Driven two-photon Jaynes–Cummings model: bounds on ⟨a†a⟩

A doublet (σz = ±1, σ₊ = σ₋† = |↑⟩⟨↓|) couples to an untruncated oscillator a. In units of a's quantum,
H = a†a + 1.5σz + 0.3(a²σ₊ + a†²σ₋) + 0.5(σ₊ + σ₋).
Enclose ⟨a†a⟩ in the lowest of the states that H connects to |0,↓⟩ (no quanta).

Bounds are rounded outwards (lower ones down, upper ones up), and pivots are rounded down. Widths come from the printed numbers.

a²σ₊ annihilates |0,↓⟩, and σ₊ and a†²σ₋ alternately generate |0,↓⟩, |0,↑⟩, |2,↓⟩, |2,↑⟩, |4,↓⟩, …. In this chain d(n) = ⟨n|H|n⟩ and β(n) = ⟨n−1|H|n⟩², counting sites from 0.
|2j,↓⟩: d(2j) = 2j − 1.5, β(2j) = 0.09(2j)(2j−1).
|2j,↑⟩: d(2j+1) = 2j + 1.5, β(2j+1) = 0.25.
Thus d = −1.5, 1.5, 0.5, 3.5, 2.5, 5.5, 4.5, 7.5, … and β = 0, 0.25, 0.18, 0.25, 1.08, 0.25, 2.7, 0.25, ….

The lowest state is a trial state for H + εa†a, whose lowest level therefore obeys E(ε) ≤ E(0) + ε⟨a†a⟩. So E(0) is needed from above, and E(±ε) from below. The state ψ = (100, −17, 3) has Σψ² = 10298 and Σdψ² = −15000 + 433.5 + 4.5 = −14562, and the links subtract 2(1700√0.25 + 51√0.18) ≥ 1743.2, so ⟨H⟩ ≤ (−14562 − 1743.2)/10298 ≤ −1.5833. Its own value of a†a, (18)/10298 ≈ 0.00175, is no bound.

For ε = 0.05, d(2j) = 2.1j − 1.5 and d(2j+1) = 2.1j + 1.5. For any weight q > 0, a link can lower the energy by at most qψ(n)² + (β/q)ψ(n−1)², by a completed square. So H ≥ diag R, with R(n) = d(n) − q(n) − β(n+1)/q(n+1) and q(0) = 0. The weights q(2j) = 0.8(2j) and q(2j+1) = 4 give
R(2j) = 2.1j − 1.5 − 0.8(2j) − 0.0625 = 0.5j − 1.5625,
R(2j+1) = 2.1j + 1.5 − 4 − 0.1125(2j+1) = 1.875j − 2.6125.
Beyond site 3, R(n) ≥ R(4) = −0.5625 ≥ x = −1.5835, so there the pivots of H − x, eliminated inwards by p(n) = d(n) − x − β(n+1)/p(n+1), are at least q(n). From q(4) = 3.2, rounding down:
p(3): 5.1835 − 1.08/3.2 → 4.846
p(2): 2.1835 − 0.25/4.846 → 2.1319
p(1): 3.0835 − 0.18/2.1319 → 2.999
p(0): 0.0835 − 0.25/2.999 → 0.0001
All are positive, so E(0.05) ≥ −1.5835.

For ε = −0.05, d(2j) = 1.9j − 1.5 and d(2j+1) = 1.9j + 1.5. The same q gives R(2j) = 0.3j − 1.5625 and R(2j+1) = 1.675j − 2.6125. Beyond site 3, R(n) ≥ R(4) = −0.9625 ≥ x = −1.5838, and from q(4) = 3.2:
p(3): 4.9838 − 1.08/3.2 → 4.6463
p(2): 1.9838 − 0.25/4.6463 → 1.9299
p(1): 3.0838 − 0.18/1.9299 → 2.9905
p(0): 0.0838 − 0.25/2.9905 → 0.0002
So E(−0.05) ≥ −1.5838.

Hence ⟨a†a⟩ ≥ (−1.5835 + 1.5833)/0.05 = −0.004 (which is trivial) and ⟨a†a⟩ ≤ (−1.5833 + 1.5838)/0.05 = 0.01. With more digits in the energies, and ⟨a†a⟩ ≈ 0.00239 as the scale:
last site kept | ε | lower | upper | width/⟨a†a⟩
1 | ±0.1 | −0.030 | 0.030 | 25
1 | ±0.01 | −0.30 | 0.30 | 251
1 | ±0.001 | −3.00 | 3.00 | 2510
3 | ±0.1 | 0.00212 | 0.00271 | 0.25
3 | ±0.01 | 0.00195 | 0.00283 | 0.37
3 | ±0.001 | −0.0018 | 0.0066 | 3.5
6 | ±0.1 | 0.00216 | 0.00267 | 0.21
6 | ±0.01 | 0.002366 | 0.002417 | 0.021
6 | ±0.001 | 0.0023887 | 0.0023939 | 0.0022

The curvature −E″(0) ≈ 0.0049 adds about 0.0049|ε| to the width at small ε, while errors in the energies are divided by |ε|. From the row with last site 6 and ε = ±0.001, 0.0023887 ≤ ⟨a†a⟩ ≤ 0.0023939.